Two electrons in an oblate quantum dot

Two electrons in a trap with frequencies 1, 1 and 2.5 have the relative Hamiltonian H = p² + ¼[x² + y² + 6.25z²] + λ/r on ℝ³, in oscillator units, with λ = 20. E₁ ≤ E₂ ≤ … are its singlet levels that are odd in z, with angular momentum 1 about that axis.

Bounds, including ρ, are rounded outwards (lower ones down, upper ones up). Gaps come from the printed numbers.

At λ = 0, the levels 2.5(i + ½) + (j + 1), with i odd and j = 1, 3, …, begin with 5.75 at (1, 1), 7.75 at (1, 3), 9.75 at (1, 5), 10.75 at (3, 1), 11.75 at (1, 7), 12.75 at (3, 3), 13.75 at (1, 9), 14.75 at (3, 5) and 15.75 at (1, 11). The tangent 20/r ≥ 30/3.57 − 10r²/3.57³ takes 0.87913 off each squared trap frequency, leaving modes 2.31751 and 0.34766. So E₁ ≥ 12.574 from 8.40336 + 1.5 × 2.31751 + 2 × 0.34766 and E₂ ≥ 13.270 from 8.40336 + 1.5 × 2.31751 + 4 × 0.34766.

Trial functions are rᵏ Y(l, m = 1) exp(−0.4r²), with θ the angle from the z axis and |l| ≤ k ≤ D. H sends rᵏ to [l(l + 1) − k(k + 1)]rᵏ⁻² + λrᵏ⁻¹ + (1.6k + 2.4)rᵏ + (−0.39 + 1.3125 cos²θ)rᵏ⁺², and between l = 2, 4 and 6, cos²θ has diagonal 3/7, 37/77, 27/55 and couplings √(8/147) and √(280/4719).

Levels rise with λ, and if Eₙ₊₁ ≥ ρ, a state with mean η < ρ and variance σ² proves Eₙ ≥ η − σ²/(ρ − η). So start from E₉ ≥ 15.75, and raise λ while the Ritz value of E₈ (D = 28) stays under that.
λ | Ritz values just below η | η − σ²/(ρ − η) | from here on
2.5 | 11.81, 12.61, 13.67, 14.55 | 15.5840 − (1.6×10⁻⁵)/(15.75 − 15.5840) | E₈ ≥ 15.583
5.5 | 11.76, 12.99, 13.62, 14.74 | 15.4994 − 0.00015/(15.583 − 15.4994) | E₇ ≥ 15.497
7.5 | 10.72, 12.46, 13.73, 14.27 | 15.4297 − (8.3×10⁻⁶)/(15.497 − 15.4297) | E₆ ≥ 15.429
11 | 10.29, 11.96, 13.65, 14.95 | 15.3952 − (3.2×10⁻⁵)/(15.429 − 15.3952) | E₅ ≥ 15.394
12 | 10.64, 12.29, 13.97 | 15.2803 − (2.2×10⁻⁶)/(15.394 − 15.2803) | E₄ ≥ 15.28
16 | 11.93, 13.59 | 15.2406 − (6.8×10⁻⁶)/(15.28 − 15.2406) | E₃ ≥ 15.24

At λ = 20, take ρ = 15.24. On the lowest two Ritz vectors, each negative eigenvalue μ of H − ρ against (H − ρ)² gives one of Lehmann's lower bounds ρ + 1/μ, from E₂ down. E₁'s gap is relative to its Coulomb shift 7.38.
D | functions | E₂ | E₁ | σ² for E₁ | gap | time
4 | 4 | [9.81, 18.96] | ≤ 14.533 | 4.0 | – | 8 ms
6 | 9 | [12.90, 16.62] | ≤ 13.638 | 2.1 | – | 10 ms
8 | 16 | [13.15, 15.57] | ≤ 13.291 | 0.96 | – | 20 ms
12 | 36 | [13.25, 14.89] | [12.49, 13.14] | 0.097 | 8.8% | 20 ms
16 | 64 | [14.63, 14.80] | [13.1297, 13.1316] | 0.0036 | 0.026% | 40 ms
24 | 144 | [14.78825, 14.78838] | [13.13137955, 13.13138002] | 9.7×10⁻⁷ | 6.4×10⁻⁶% | 90 ms
32 | 256 | [14.788368644, 14.788368664] | [13.131379986, 13.131379987] | 9.2×10⁻¹¹ | 1.4×10⁻⁸% | 0.20 s
For E₁ alone, ρ = 13.270 would have served too. E₁'s trial state has weights 0.3864, 0.3890, 0.1676, 0.0458, 0.0094, 0.0016, 0.0002 in l = 2, 4, 6, 8, 10, 12, 14, and under 0.0001 in each other l.